A sum of squares for a compass model in a field on a star with six arms

Each site has a spin ½ with Pauli matrices X, Y, Z, and a string is a product of these. Enclose the lowest eigenvalue E₀ of
  (a) H = Y₁Y₂ + X₁X₃ + X₁X₄ + Z₁Z₅ + Y₁Y₆ + Z₁Z₇ − Y₁ − 2Y₂ − 2Y₃ − 2Y₄ − 2Y₅ − 2Y₆ − 2Y₇
  (b) H = −3Z₁Z₂ − 3Y₁Y₃ − 3X₁X₄ − 3Z₁Z₅ − 3X₁X₆ − 3Y₁Y₇ − Y₁ − Y₂ − Y₃ − Y₄ − Y₅ − Y₆ − Y₇

Bounds are rounded outwards (lower ones down, upper ones up). Unless stated otherwise, percentages come from the rounded numbers as printed.

(a) Giving each term its own lowest eigenvalue, E₀ ≥ −19. The aim is to write the energy as a constant plus squares A†A, whose means cannot be negative. H is unchanged by the site permutations (2 6), (3 4) and (5 7). Average the ground state over the group that these generate, and write ≃ between operators that then have equal means. Then H ≃ 2Y₁Y₂ + 2X₁X₃ + 2Z₁Z₅ − Y₁ − 4Y₂ − 4Y₃ − 4Y₅. In A†A, two strings with real coefficients leave a cross term only if they commute, and a relative factor i reverses that. Take
  A₁ = 9 + 3X₁X₃ − 8Y₃
    A₁² = 154 + 54X₁X₃ − 144Y₃
  A₂ = 3X₁X₄ − 2iZ₁X₄ + 4iZ₁X₄Y₆ − iY₁X₄Z₇ + X₃X₄
    A₂†A₂ = 31 − 12Y₁ + 24Y₁Y₆ + 6Z₁Z₇ + 6X₁X₃ − 16Y₆ ≃ 31 − 12Y₁ + 24Y₁Y₂ + 6Z₁Z₅ + 6X₁X₃ − 16Y₂
  A₃ = 9 + 3Z₁Z₅ − 8Y₅
    A₃² = 154 + 54Z₁Z₅ − 144Y₅
Let W = A₁² + 3A₂†A₂ + A₃², and compare it with the energy term by term:
operator | coefficient in W | in 36H
Y₁Y₂ | 3·24 = 72 | 72
X₁X₃ | 54 + 3·6 = 72 | 72
Z₁Z₅ | 3·6 + 54 = 72 | 72
Y₁ | 3·(−12) = −36 | −36
Y₂ | 3·(−16) = −48 | −144
Y₃ | −144 | −144
Y₅ | −144 | −144
1 | 154 + 3·31 + 154 = 401 | 0
So 36H ≃ W − 401 − 96Y₂. As ⟨W⟩ ≥ 0 and no string's mean exceeds 1 in size, E₀ ≥ (−401 − 96)/36 = −497/36 ≥ −13.8056.

For an upper bound, start from the state with Y₁ = −1, Y₂ = Y₃ = Y₄ = Y₅ = Y₆ = Y₇ = 1. With c = cos θ and s = sin θ, U = exp(iθG/2) has U†PU = cP + i·sPG if P anticommutes with G. Apply U in turn for
  G = Z₁X₇, c₁ = 24/25, s₁ = 7/25
  G = Z₁X₅, c₂ = 24/25, s₂ = 7/25
  G = Z₁Y₂X₄, c₃ = 24/25, s₃ = 7/25
  G = X₁Z₃, c₄ = 24/25, s₄ = −7/25
Only products of the fixed strings have nonzero means in the starting state, so ⟨Y₁Y₂⟩ = ⟨Y₁Y₆⟩ = ⟨Y₁⟩ = −c₁c₂c₃c₄ = −331776/390625, ⟨X₁X₃⟩ = s₄ = −7/25, ⟨X₁X₄⟩ = −c₁c₂s₃ = −4032/15625, ⟨Z₁Z₅⟩ = −s₂c₄ = −168/625, ⟨Z₁Z₇⟩ = −s₁c₄ = −168/625, ⟨Y₂⟩ = ⟨Y₆⟩ = 1, ⟨Y₃⟩ = c₄ = 24/25, ⟨Y₄⟩ = c₃ = 24/25, ⟨Y₅⟩ = c₂ = 24/25, ⟨Y₇⟩ = c₁ = 24/25. This gives ⟨H⟩ = −331776/390625 − 7/25 − 4032/15625 − 168/625 − 331776/390625 − 168/625 + 331776/390625 − 2 − 2·(24/25) − 2·(24/25) − 2·(24/25) − 2 − 2·(24/25) ≤ −13.6049.

Hence −13.8056 ≤ E₀ ≤ −13.6049, a gap of 1.5% of the trial energy's depth below the spectrum's mean (at 0). Numerically (uncertified) E₀ ≈ −13.6259, so the lower bound has 90% of the slack. Of the unrounded lower bound's slack in the ground state, in shares rounded to add up, the squares in turn hold 13%, 74%, 13%, and the leftover terms 0%.

(b) Term by term, E₀ ≥ −25. H is unchanged by the site permutations (2 5), (3 7) and (4 6). Average the ground state over the group that these generate, and write ≃ between operators that then have equal means. Then H ≃ −6Z₁Z₂ − 6Y₁Y₃ − 6X₁X₄ − Y₁ − 2Y₂ − 2Y₃ − 2Y₄. Take
  A₁ = 9 − 3Z₁Z₂ − 3X₁X₄ − 2Z₁Z₅ − 2X₁X₆ − 6Y₁Y₇ − Y₁
    A₁² = 144 − 54Z₁Z₂ − 54X₁X₄ − 36Z₁Z₅ − 36X₁X₆ − 108Y₁Y₇ − 18Y₁ + 12Z₂Z₅ + 12X₄X₆ + 12Y₇ ≃ 144 − 90Z₁Z₂ − 90X₁X₄ − 108Y₁Y₃ − 18Y₁ + 12Z₂Z₅ + 12X₄X₆ + 12Y₃
  A₂ = 4 − 2Z₁Z₅ − 3Y₅ − Z₂Z₅
    A₂² = 30 − 16Z₁Z₅ − 24Y₅ − 8Z₂Z₅ + 4Z₁Z₂ ≃ 30 − 12Z₁Z₂ − 24Y₂ − 8Z₂Z₅
  A₃ = 4 − 2X₁X₄ − 3Y₄ − X₄X₆
    A₃² = 30 − 16X₁X₄ − 24Y₄ − 8X₄X₆ + 4X₁X₆ ≃ 30 − 12X₁X₄ − 24Y₄ − 8X₄X₆
Let W = 2A₁² + 3A₂² + 3A₃²:
operator | in W | in 36H
Z₁Z₂ | 2·(−90) + 3·(−12) = −216 | −216
Y₁Y₃ | 2·(−108) = −216 | −216
X₁X₄ | 2·(−90) + 3·(−12) = −216 | −216
Y₁ | 2·(−18) = −36 | −36
Y₂ | 3·(−24) = −72 | −72
Y₃ | 2·12 = 24 | −72
Y₄ | 3·(−24) = −72 | −72
Z₂Z₅ | 2·12 + 3·(−8) = 0 | 0
X₄X₆ | 2·12 + 3·(−8) = 0 | 0
1 | 2·144 + 3·30 + 3·30 = 468 | 0
So 36H ≃ W − 468 − 96Y₃. Thus E₀ ≥ (−468 − 96)/36 = −47/3 ≥ −15.6667.

For an upper bound, start from the state with Y₁ = Y₂ = Y₃ = Y₄ = Y₅ = Y₆ = Y₇ = 1. Apply U in turn for
  G = Z₁X₆, c₁ = 12/13, s₁ = 5/13
  G = X₁Z₄, c₂ = 12/13, s₂ = 5/13
  G = Z₁X₅, c₃ = 24/25, s₃ = −7/25
  G = Z₁X₂, c₄ = 24/25, s₄ = −7/25
Then ⟨Z₁Z₂⟩ = −s₄ = 7/25, ⟨Y₁Y₃⟩ = ⟨Y₁Y₇⟩ = ⟨Y₁⟩ = c₁c₂c₃c₄ = 82944/105625, ⟨X₁X₄⟩ = s₂c₃c₄ = 576/1625, ⟨Z₁Z₅⟩ = −s₃ = 7/25, ⟨X₁X₆⟩ = s₁c₃c₄ = 576/1625, ⟨Y₂⟩ = c₄ = 24/25, ⟨Y₃⟩ = ⟨Y₇⟩ = 1, ⟨Y₄⟩ = c₂ = 12/13, ⟨Y₅⟩ = c₃ = 24/25, ⟨Y₆⟩ = c₁ = 12/13. This gives ⟨H⟩ = −3·(7/25) − 3·(82944/105625) − 3·(576/1625) − 3·(7/25) − 3·(576/1625) − 3·(82944/105625) − 82944/105625 − 24/25 − 1 − 12/13 − 24/25 − 12/13 − 1 ≤ −15.0698.

Hence −15.6667 ≤ E₀ ≤ −15.0698, a gap of 4.0% of the trial energy's depth below the spectrum's mean (at 0). Numerically E₀ ≈ −15.3878, so the upper bound has 53% of the slack. The squares hold 30%, 35%, 35%, and the leftover terms 0%.